The low levels of Li₂He₂H₄¹³⁺ as a piece of the triangular lattice

Nuclei 1–8, of charges 1, 2, 1, 3, 3, 1, 2, 1, are fixed in the xy plane at (0,1), (2,1), (2,3), (3,2), (4,1), (5,0), (5,2) and (7,2), with x in units of 0.5 and y in units of 0.5√3. An electron in ℝ³, at distances r₁, …, r₈ from them, has H = −½Δ − 1/r₁ − 2/r₂ − 1/r₃ − 3/r₄ − 3/r₅ − 1/r₆ − 2/r₇ − 1/r₈ in atomic units. Which levels lie below −8.82, and in what order?

Bounds are rounded outwards (lower ones down, upper ones up). Gaps come from the printed bounds.

The point group C₂h makes the sites within {1,8}, {2,7}, {3,6} and {4,5} equivalent. Its 4 symmetry sectors are named here by a function that belongs to each, about the centroid, (s) being the invariant one. The second level of (s) is called 2(s). One s orbital on each of the 8 sites spans 4×(s) and 4×(x), and the 24 p orbitals span 8×(s), 8×(x), 4×(z) and 4×(xz).

The table gives the distances Rᵢⱼ and, from their unrounded values, the potential of the other charges Zⱼ and ⟨H⟩ (rounded up) in each nucleus's own 1s orbital.
site | to 1 | to 2 | to 3 | to 4 | to 5 | to 6 | to 7 | to 8 | Σ Zⱼ/Rᵢⱼ | 1s energy
1 | 0 | 1 | 2 | 1.73 | 2 | 2.65 | 2.65 | 3.61 | 7.14 | −6.82
2 | 1 | 0 | 1.73 | 1 | 1 | 1.73 | 1.73 | 2.65 | 9.69 | −11.2
3 | 2 | 1.73 | 0 | 1 | 2 | 3 | 1.73 | 2.65 | 8.02 | −7.39
4 | 1.73 | 1 | 1 | 0 | 1 | 2 | 1 | 2 | 9.58 | −13.9

By Birman–Schwinger, the levels below −(4.2)²/2 are as many as the eigenvalues above 4.2 of Σ ZᵢPᵢₙ/n, where Zᵢ is site i's charge and Pᵢₙ projects on its shell n of Sturmians (hydrogen orbitals with exponent 4.2) in the inner product of −½Δ + 8.82. Past shell N, replacing 1/n by 0 can only lower that count, and by 1/(N+1) only raise it. The larger count is finite once 14/(N+1) < 4.2, from N = 3 on. Interval arithmetic gives these numbers of levels in each sector, and of states in all:
N | (s) | (x) | (z) | others | states | time
2 | ≥1 | ≥0 | ≥0 | ≥0 | ≥1 | 20 ms
3 | 1–6 | 0–6 | 0–1 | 0–1 | 1–14 | 30 ms
4 | 1–3 | 2 | 0–1 | 0 | 3–6 | 70 ms
6 | 1–2 | 2 | 1 | 0 | 4–5 | 0.2 s
8 | 2 | 2 | 1 | 0 | 5 | 0.5 s
So exactly 5 states, not counting spin, lie below −8.82.

Moving the exponent from 4.2 until a count changes encloses each level E.
level | N=4 (0.2 s) | N=6 (0.3 s) | N=10 (3.4 s) | functions | last gap/(−E)
1(s) | [−16.1, −13.0] | [−15.3, −14.4] | [−15.10, −14.94] | 880 | 1%
2(s) | [−11.4, −6.8] | [−10.2, −8.6] | [−9.80, −9.58] | 880 | 2%
1(x) | [−14.6, −10.1] | [−13.3, −11.6] | [−12.85, −12.57] | 880 | 2%
2(x) | [−12.2, −9.1] | [−11.46, −10.63] | [−11.307, −11.222] | 880 | 0.8%
1(z) | [−9.63, −7.61] | [−9.27, −8.86] | [−9.217, −9.194] | 660 | 0.3%
Of 8 pairs of levels in different sectors, these columns order 3, 7 and 8. N = 10 proves 1(s) < 1(x) < 2(x) < 2(s) < 1(z).

The first excitation, to 1(x), costs between 2.09 and 2.53.

With all lengths times 0.5, N = 10 gives 1(s) in [−24.672, −24.618], 1(x) in [−17.140, −17.066], 2(x) in [−16.631, −16.588], 2(s) in [−12.350, −12.289] and 1(z) in [−13.480, −13.471]. So on the way 2(s) crosses 1(z).